Local energies of the spin-½ Heisenberg two-leg ladder with a field along z

Each cell n ∈ ℤ has spins aₙ and bₙ of length ½ (ħ = 1), and

H = Σₙ [aₙ·aₙ₊₁ + bₙ·bₙ₊₁ + 2 aₙ·bₙ − 0.5 (aᶻₙ + bᶻₙ)].

Bound the ground-state energy per cell, e, by Barta's inequality with Jastrow functions.

Bounds are rounded outwards (lower ones down, upper ones and ⟨H⟩ up). Gaps come from the printed bounds.

Turning a₁, b₂, a₃, b₄, … by π about z leaves no positive off-diagonal element. The ground state is then nonnegative, so for any ψ > 0, e is an average of the local energy Hψ/ψ per cell over configurations, and at least its minimum. A pattern lists the sites in the order a₁, b₁, a₂, … and repeats.

For ψ = 1 the local energy is 0.5 on ↑↑, −1 on ↑↓, 1.5 on ↓↓, −1.25 on ↑↑↑↓, −3 on ↑↓↓↑, −11/6 on ↑↑↑↓↓↑ and −7/3 on ↑↓↑↓↓↑, and a search of all patterns finds nothing lower than −3.

For ψ = Πₙ u^(2 aᶻₙbᶻₙ) v^(2 bᶻₙaᶻₙ₊₁), lowering aᶻₙ and raising aᶻₙ₊₁ multiplies ψ by u^(−2bᶻₙ + 2bᶻₙ₊₁) v^(−2bᶻₙ₋₁ + 2bᶻₙ); lowering bᶻₙ and raising bᶻₙ₊₁, by u^(−2aᶻₙ + 2aᶻₙ₊₁) v^(−2aᶻₙ₊₁ + 2aᶻₙ₊₂); lowering aᶻₙ and raising bᶻₙ, by v^(−2bᶻₙ₋₁ + 2aᶻₙ₊₁) (with the values before the move).

pattern | local energy | at u = 8/9, v = 9/7
↑↑ | 0.5 | 0.5000
↑↓ | −v² | −1.6531
↓↓ | 1.5 | 1.5000
↑↑↑↓ | −1.25 | −1.2500
↑↑↓↓ | −u⁻²v² | −2.0922
↑↓↓↑ | −1 − v⁻² − u²v⁻² | −2.0829
↑↑↓↑↑↓ | −7/6 − (1/3)(v² + u²) | −1.9811

Each piece of the local energy depends on at most five consecutive spins, so a configuration is a path through overlapping words, and the lowest is a cycle. The table shows a few, including the lowest from a search of them all, the pattern ↑↑↓↓, so e ≥ −2.0922.

For ψ = Πₙ u^(2 aᶻₙbᶻₙ) v^(2 (aᶻₙaᶻₙ₊₁ + bᶻₙbᶻₙ₊₁)) w^(2 bᶻₙaᶻₙ₊₁), lowering aᶻₙ and raising aᶻₙ₊₁ multiplies ψ by u^(−2bᶻₙ + 2bᶻₙ₊₁) v^(−2aᶻₙ₋₁ + 2aᶻₙ₊₂) w^(−2bᶻₙ₋₁ + 2bᶻₙ); lowering bᶻₙ and raising bᶻₙ₊₁, by u^(−2aᶻₙ + 2aᶻₙ₊₁) v^(−2bᶻₙ₋₁ + 2bᶻₙ₊₂) w^(−2aᶻₙ₊₁ + 2aᶻₙ₊₂); lowering aᶻₙ and raising bᶻₙ, by v^(−2aᶻₙ₋₁ + 2bᶻₙ₋₁ − 2aᶻₙ₊₁ + 2bᶻₙ₊₁) w^(−2bᶻₙ₋₁ + 2aᶻₙ₊₁).

pattern | local energy | at u = 7/12, v = 5/6, w = 14/15
↑↑ | 0.5 | 0.5000
↑↓ | −v⁻⁴w² | −1.8063
↓↓ | 1.5 | 1.5000
↑↑↑↓ | −0.75 − 0.5v² | −1.0972
↑↑↓↓ | −u⁻²v²w² | −1.7778
↑↓↓↑ | −1 − v⁴w⁻² − u²v²w⁻² | −1.8249

With words of seven spins, the search finds no cycle below the pattern ↑↓↓↑, so e ≥ −1.8249.

A matrix-product state of bond dimension 32 gives e ≤ −1.718. Each row below optimizes one factor for every product of z components of its type, but for the conserved total, whose factor affects only ⟨H⟩ and is tuned for that. Distances count places in the order above. The factors printed above were simplified, so a row of the same type can do better. A gap is the distance to −1.718 as a fraction of |e| ≈ 1.718.

products | factors | e ≥ | gap | some lowest patterns | ⟨H⟩ in ψ | time without ⟨H⟩
one site | 1 | −3 | 75% | ↑↓↓↑ | −1.031 | 0.02 s
pairs, distance ≤ 1 | 3 | −2.050 | 19% | ↑↑↓↓, ↑↓↓↑, ↑↑↓↑↑↓ | −1.026 | 0.01 s
pairs, distance ≤ 2 | 5 | −1.814 | 5.6% | ↑↓, ↓↑, ↑↑↓↓ | −1.501 | 0.02 s
pairs, distance ≤ 3 | 7 | −1.784 | 3.8% | ↑↑↓↓, ↑↓↓↑, ↑↑↑↑↓↓↓↓ | −1.513 | 0.03 s
pairs, distance ≤ 4 | 9 | −1.784 | 3.8% | ↑↑↓↓, ↑↓↓↑, ↑↑↑↑↓↓ | −1.501 | 0.06 s
pairs, distance ≤ 5 | 11 | −1.779 | 3.6% | ↑↓, ↓↑, ↑↑↓↓ | −1.495 | 0.3 s
pairs, distance ≤ 6 | 13 | −1.767 | 2.9% | ↑↓, ↓↑, ↑↓↓↑ | not computed | 2 s
degree ≤ 4, distance ≤ 2 | 7 | −1.813 | 5.5% | ↑↓, ↓↑, ↑↑↓↓ | −1.502 | 0.04 s
degree ≤ 4, distance ≤ 3 | 15 | −1.758 | 2.3% | ↑↓↓↑, ↑↑↓↑↓↓, ↑↑↓↓↑↓ | −1.550 | 0.2 s

So local energies and that state give −1.758 ≤ e ≤ −1.718. The lower bound comes from the optimized factors of the row “degree ≤ 4, distance ≤ 3”, by a separate certificate that is not printed. For comparison, locally translation-invariant density matrices on eight spins give e ≥ −1.734 (0.3 s), a gap of 0.016, which is 2.5 times narrower than the 0.040 of local energies. Altogether, with those density matrices, −1.734 ≤ e ≤ −1.718.